A ±J spin glass on the square lattice, repeating every 25 sites

The infinite square lattice consists of the integer points (x, y), with metric R² = x² + y². Spins σ = ±1 have H = −Σ J σσ′, with bonds on the pairs at R² = 1. The couplings have periods (5,0) and (0,5). Counting x from 0 along each row, the rows y = 0 to 4 of a cell are abcde, fghij, klmno, pqrst, uvwxy. Two letters name a bond, which may cross into the next cell. Unless listed, J = 1.

Sample 1: J = −1 on bv, de, ey, fj, hi, no, pu, uv, uy.
Sample 2: J = −1 on ab, ae, cw, de, hm, ij, jo, kl, ko, rs, rw, st, ty.
Sample 3: J = −1 on fj, fk, hm, qv, wx.
Sample 4: J = −1 on au, ch, ij, in, ko, lm, mn, wx.

Bound each sample's ground-state energy per cell, E₀, over all configurations of the infinite lattice.

Per cell, E = −S + 2W, where S is the sum of the strengths |J|, and W is that sum over the broken (positive) terms. A loop with a negative product of J is frustrated: it must break a bond. If such loops are weighted so that those through each term add to at most its strength, their total weight is at most W. Those tried here repeat no letter, and loops must close in the infinite lattice.

Sample 1 has S = 50. Its shortest candidates have 4 terms (aejf, bcwv, cdih, deji, fjok, hinm, ijon, nots), and the best weights give W ≥ 5. Breaking bc, de, fj, hi, no in every cell would pay for these, but gives bghcwv no break. Allowing up to 6, 8 terms (24, 100 candidates) gives 16/3, 6.
The certificate puts weight 1 on deji, fjok, hinm, nots, abcwrqvu, bghcdxwv. So E₀ ≥ −50 + 2·6 = −38.
Setting σ = +1 only on c, d, i, j, n, u, and reversing all spins with each step of (0,5), breaks bc, ch, ej, jo, mn, ns, so W = 6 and E₀ = −38. The shortest loops proved 83% of W. A ground state can break terms with spare strength only at zero density, and here these are ae, af, ey, fg, gl, kl, kp, lm, lq, mr, pq, pt, pu, rs, sx, ty, uy, xy.

Sample 2 has S = 50. Its shortest candidates have 4 terms (abgf, abvu, aejf, aeyu, bcwv, cdxw, deyx, fglk, ghml, hinm, klqp, kotp, mnsr, nots, ptyu, qrwv), and the best weights give W ≥ 8.
The certificate puts weight 1 on abvu, aejf, deyx, fglk, hinm, nots, ptyu, qrwv. So E₀ ≥ −50 + 2·8 = −34.
Setting σ = +1 only on e, j, s, w, x, y, and reversing all spins with each step of (5,0), breaks ab, ae, dx, hm, kl, ns, pt, vw, so W = 8 and E₀ = −34. Strength is spare on bc, bg, cd, ch, cw, di, gh, ij, jo, ko, kp, lm, lq, mr, pq, rs, sx, wx.

Sample 3 has S = 50. Its shortest candidates have 4 terms (aejf, cdxw, fglk, ghml, hinm, pqvu, qrwv, rsxw), and the best weights give W ≥ 5.
The certificate puts weight 1 on aejf, cdxw, fglk, hinm, pqvu. So E₀ ≥ −50 + 2·5 = −40.
Setting σ = +1 on the whole cell breaks fj, fk, hm, qv, wx, so W = 5 and E₀ = −40.

Sample 4 has S = 50. Its shortest candidates have 4 terms (abvu, aeyu, bchg, cdih, cdxw, deji, fjok, ghml, kotp, lmrq, mnsr, rsxw), and the best weights give W ≥ 6.
The certificate puts weight 1 on aeyu, bchg, deji, kotp, lmrq, rsxw. So E₀ ≥ −50 + 2·6 = −38.
Setting σ = +1 only on h, i, m breaks au, di, gh, ko, mr, wx, so W = 6 and E₀ = −38.

All this took 0.3 s, with the cell's loops already listed.